A characteristic polynomial for the Bose–Hubbard model on an open chain of three sites

The bonds ⟨ij⟩ are 1–2, 2–3. N bosons have H = −Σ t(bᵢ†bⱼ + bⱼ†bᵢ) + Σ U nᵢ(nᵢ − 1)/2. Enclose the lowest eigenvalue E₀ for
  (a) N = 2; t = 2; U = 8 on site 2 and 3 elsewhere
  (b) N = 2; t = 2; U = 20 on site 2 and 3 elsewhere
  (c) N = 2; t = 1; U = 6 on site 2 and −2 elsewhere
  (d) N = 2; t = 3; U = 1

Bounds are rounded outwards (lower ones down, upper ones up). Percentages come from the rounded numbers as printed.

(a) Use the symmetric wavefunction ψ of the N positions, labelled by the sites' occupations. A hop from a site with n bosons then carries a factor n. No off-diagonal element is positive, so by Perron–Frobenius some ground state is nonnegative and has every symmetry. Up to the site permutation (1 3), the amplitudes (with their weights) are ψ₁ on 200 (2), ψ₂ on 110 (4), ψ₃ on 101 (2), ψ₄ on 020 (1). The weight w counts the configurations that share an amplitude, times N!/Π nᵢ!. H is symmetric for the squared norm Σ wψ², and ⟨H⟩ = Σ wψ(Hψ)/Σ wψ². On the amplitudes, H acts as
  (Hψ)₁ = 3ψ₁ − 4ψ₂
  (Hψ)₂ = −2ψ₁ − 2ψ₃ − 2ψ₄
  (Hψ)₃ = −4ψ₂
  (Hψ)₄ = −8ψ₂ + 8ψ₄
The sums of the principal minors, size by size, are 3 + 8 = 11; −8 + 24 − 8 − 16 = −8; −24 − 112 − 64 = −200; −192. So q(x) = det(x − H) = x⁴ − 11x³ − 8x² + 200x − 192.

Expand about a whole number just below the spectrum: q(−5 + u) = u⁴ − 31u³ + 307u² − 1045u + 608. The roots u are real because H is Hermitian, and positive because the signs alternate. With cₖ the coefficient of uᵏ, Σ 1/u = −c₁/c₀ and Σ 1/u² = (c₁² − 2c₀c₂)/c₀², and each sum exceeds the term of the lowest root. Σ 1/u = 55/32 gives E₀ ≥ −4.4182 (Newton's step), and Σ 1/u² = (1045² − 2·608·307)/608² gives E₀ ≥ −5 + 608/√718713 ≥ −4.2829. The quotient of the sums is a weighted mean of the roots, so E₀ ≤ −5 + 1045·608/718713 ≤ −4.1159. The trial state ψ = (5, 9, 8, 6) has Hψ = (−21, −38, −36, −24) and ⟨H⟩ = (−210 − 1368 − 576 − 144)/(50 + 324 + 128 + 36) = −1149/269 ≤ −4.2713.

Hence −4.2829 ≤ E₀ ≤ −4.2713, a gap of 0.27% of the trial energy's depth below the best unsymmetrized configuration (at 0). Numerically (uncertified) E₀ ≈ −4.2747, so the lower bound has 71% of the slack.

(b) Now
  (Hψ)₁ = 3ψ₁ − 4ψ₂
  (Hψ)₂ = −2ψ₁ − 2ψ₃ − 2ψ₄
  (Hψ)₃ = −4ψ₂
  (Hψ)₄ = −8ψ₂ + 20ψ₄
The minors add to 3 + 20 = 23; −8 + 60 − 8 − 16 = 28; −24 − 208 − 160 = −392; −480. So q(x) = x⁴ − 23x³ + 28x² + 392x − 480.

Now q(−4 + u) = u⁴ − 39u³ + 400u² − 1192u + 128. Σ 1/u = 149/16 gives E₀ ≥ −3.8927, and Σ 1/u² = (1192² − 2·128·400)/128² gives E₀ ≥ −4 + 128/√1318464 ≥ −3.8886. Their quotient gives E₀ ≤ −4 + 1192·128/1318464 ≤ −3.8842. The trial state ψ = (5, 9, 9, 3) has Hψ = (−21, −34, −36, −12) and ⟨H⟩ = (−210 − 1224 − 648 − 36)/(50 + 324 + 162 + 9) = −2118/545 ≤ −3.8862.

Hence −3.8886 ≤ E₀ ≤ −3.8862, a gap of 0.062% of the trial energy's depth below the best unsymmetrized configuration (at 0). Numerically E₀ ≈ −3.88849, so the upper bound has 95% of the slack.

(c) Now
  (Hψ)₁ = −2ψ₁ − 2ψ₂
  (Hψ)₂ = −ψ₁ − ψ₃ − ψ₄
  (Hψ)₃ = −2ψ₂
  (Hψ)₄ = −4ψ₂ + 6ψ₄
The minors add to −2 + 6 = 4; −2 − 12 − 2 − 4 = −20; 4 − 4 − 12 = −12; 24. So q(x) = x⁴ − 4x³ − 20x² + 12x + 24.

Now q(−4 + u) = u⁴ − 20u³ + 124u² − 276u + 168. Σ 1/u = 23/14 gives E₀ ≥ −3.3914, and Σ 1/u² = (276² − 2·168·124)/168² gives E₀ ≥ −4 + 168/√34512 ≥ −3.0957. Their quotient gives E₀ ≤ −4 + 276·168/34512 ≤ −2.6564. The trial state ψ = (10, 5, 3, 2) has Hψ = (−30, −15, −10, −8) and ⟨H⟩ = (−600 − 300 − 60 − 16)/(200 + 100 + 18 + 4) = −488/161 ≤ −3.0310.

Hence −3.0957 ≤ E₀ ≤ −3.0310, a gap of 6.3% of the trial energy's depth below the best unsymmetrized configuration (at −2). Numerically E₀ ≈ −3.0347, so the lower bound has 94% of the slack.

(d) Now
  (Hψ)₁ = ψ₁ − 6ψ₂
  (Hψ)₂ = −3ψ₁ − 3ψ₃ − 3ψ₄
  (Hψ)₃ = −6ψ₂
  (Hψ)₄ = −12ψ₂ + ψ₄
The minors add to 1 + 1 = 2; −18 + 1 − 18 − 36 = −71; −18 − 54 − 18 = −90; −18. So q(x) = x⁴ − 2x³ − 71x² + 90x − 18 = (x − 1)(x³ − x² − 72x + 18).

Now q(−9 + u) = u⁴ − 38u³ + 469u² − 2034u + 1440. Σ 1/u = 113/80 gives E₀ ≥ −8.2921, and Σ 1/u² = (2034² − 2·1440·469)/1440² gives E₀ ≥ −9 + 1440/√2786436 ≥ −8.1374. Their quotient gives E₀ ≤ −9 + 2034·1440/2786436 ≤ −7.9488. The trial state ψ = (2, 3, 2, 4) has Hψ = (−16, −24, −18, −32) and ⟨H⟩ = (−64 − 288 − 72 − 128)/(8 + 36 + 8 + 16) = −138/17 ≤ −8.1176.

Hence −8.1374 ≤ E₀ ≤ −8.1176, a gap of 0.24% of the trial energy's depth below the best unsymmetrized configuration (at 0). Numerically E₀ ≈ −8.1293, so the upper bound has 59% of the slack.